The hyperfine ground state of a quantum dot with 208 nuclei

A spin 1/2, S₁, has H = Σ A S₁·I (model values, MHz) with 4 × ⁷¹Ga (I = 3/2, A = 50), 6 × ²⁷Al (I = 5/2, A = 40), 12 × ⁷¹Ga (I = 3/2, A = 30), 12 × ¹¹⁵In (I = 9/2, A = 24), 24 × ⁷⁵As (I = 3/2, A = 8), 50 × ²⁷Al (I = 5/2, A = 6) and 100 × ⁷¹Ga (I = 3/2, A = 1). Bound the lowest energy E₀.

Bounds are rounded outwards (lower ones down, upper ones up), term by term in the sums for δ. Errors come from the printed bounds.

E₀ is at least the sum of the minima of H's parts, and for spins a ≤ b a dot product lies between −a(b+1) and ab. Nucleus by nucleus, E₀ ≥ −4×50×(1/2)×(3/2 + 1) − 6×40×(1/2)×(5/2 + 1) − 12×30×(1/2)×(3/2 + 1) − 12×24×(1/2)×(9/2 + 1) − 24×8×(1/2)×(3/2 + 1) − 50×6×(1/2)×(5/2 + 1) − 100×1×(1/2)×(3/2 + 1) = −2802.

Call the groups' total spins S₂ to S₈. A star of bonds has no sign problem, so by Perron–Frobenius the ground state has each at its largest size, K = 4×3/2 = 6 for S₂, 6×5/2 = 15 for S₃, 12×3/2 = 18 for S₄, 12×9/2 = 54 for S₅, 24×3/2 = 36 for S₆, 50×5/2 = 125 for S₇ and 100×3/2 = 150 for S₈. Lieb–Mattis gives its total spin, S = |6 + 15 + 18 + 54 + 36 + 125 + 150 − 1/2| = 807/2. The collinear state gives E₀ ≤ −(1/2)×(50×6 + 40×15 + 30×18 + 24×54 + 8×36 + 6×125 + 1×150) = −1962, and group by group E₀ ≥ −50×(1/2)×(6 + 1) − 40×(1/2)×(15 + 1) − 30×(1/2)×(18 + 1) − 24×(1/2)×(54 + 1) − 8×(1/2)×(36 + 1) − 6×(1/2)×(125 + 1) − 1×(1/2)×(150 + 1) = −2041.5.

Slice the couplings into nested layers, each with one coupling to a sum of spins S(…):
  10 S₁·S₂ ≥ −10×(1/2)×(6 + 1) = −35
  10 S₁·S(2,3) ≥ −10×(1/2)×(21 + 1) = −110
  6 S₁·S(2,3,4) ≥ −6×(1/2)×(39 + 1) = −120
  16 S₁·S(2,3,4,5) ≥ −16×(1/2)×(93 + 1) = −752
  2 S₁·S(2…6) ≥ −2×(1/2)×(129 + 1) = −130
  5 S₁·S(2…7) ≥ −5×(1/2)×(254 + 1) = −637.5
  S₁·S(2…8) ≥ −1×(1/2)×(404 + 1) = −202.5
So E₀ ≥ −1987.

For spin 1/2 and A > 0 the ground state has every group up and the central spin down, mixed with single flip-flops. Its energy is −ΣAK/2 − δ, where the secular equation reads δ = Σ A²K/(2ΣAK + 2δ − A). Here 2ΣAK = 7848 and A²K = 50²×6 = 15000, 40²×15 = 24000, 30²×18 = 16200, 24²×54 = 31104, 8²×36 = 2304, 6²×125 = 4500, 1²×150 = 150. The right side falls with δ, so upper and lower bounds alternate, starting from half the largest A:
  δ ≤ 25 gives δ ≥ 15000/7848 + 24000/7858 + 16200/7868 + 31104/7874 + 2304/7890 + 4500/7892 + 150/7897 ≥ 1.91 + 3.05 + 2.05 + 3.95 + 0.29 + 0.57 + 0.01 = 11.83
  δ ≥ 11.83 gives δ ≤ 15000/7821.66 + 24000/7831.66 + 16200/7841.66 + 31104/7847.66 + 2304/7863.66 + 4500/7865.66 + 150/7870.66 ≤ 1.92 + 3.07 + 2.07 + 3.97 + 0.3 + 0.58 + 0.02 = 11.93
So E₀ ≥ −(7848/4 + 11.93) = −1973.93, and E₀ ≤ −1973.83.

From above, couple spins of sizes a and b to c (a ⊗ b → c), step by step. In a coupled state Sᵢ acts as gᵢS(X) (projection theorem), with g = 1 at first. Joining X to Y adds the energy G times the product S(X)·S(Y), where G = Σ A gᵢgⱼ over the bonds between them:
  Align S(2,3,4,5) to 93: g = 2/31 for spin 6, 5/31 for spin 15, 6/31 for spin 18 and 18/31 for spin 54.
  Align S(6,7,8) to 311: g = 36/311 for spin 36, 125/311 for spin 125 and 150/311 for spin 150.
  S₁ with S(2,3,4,5), 1/2 ⊗ 93 → 185/2: product (8648.75 − 0.75 − 8742)/2 = −47, G = 50×(2/31) + 40×(5/31) + 30×(6/31) + 24×(18/31) = 912/31, energy −42864/31; g scales by (0.75 − 47)/8648.75 = −1/187 and 188/187.
  S(1…5) with S(6,7,8), 185/2 ⊗ 311 → 807/2: product (163215.75 − 8648.75 − 97032)/2 = 28767.5, G = 8×(−1/187)×(36/311) + 6×(−1/187)×(125/311) + 1×(−1/187)×(150/311) = −108/5287, energy −9990/17.
So E₀ ≤ −42864/31 − 9990/17 < −1970.3, with S = 807/2.

Diagonalizing 8 states certifies −1973.896 ≤ E₀ ≤ −1973.895 MHz. Measured from the upper end, and relative to the 11.895 that it gains below the collinear state, the errors are 6962% for nuclei, 568% for groups, 110% for layers, 0.29% for δ's lower bound on E₀ and 30% for the coupled state. At total Sᶻ = 807/2, ⟨Sᶻ⟩ ≈ −0.497 for S₁, 6.000 for S₂, 14.999 for S₃, 17.999 for S₄, 53.999 for S₅, 36.000 for S₆, 125.000 for S₇ and 150.000 for S₈.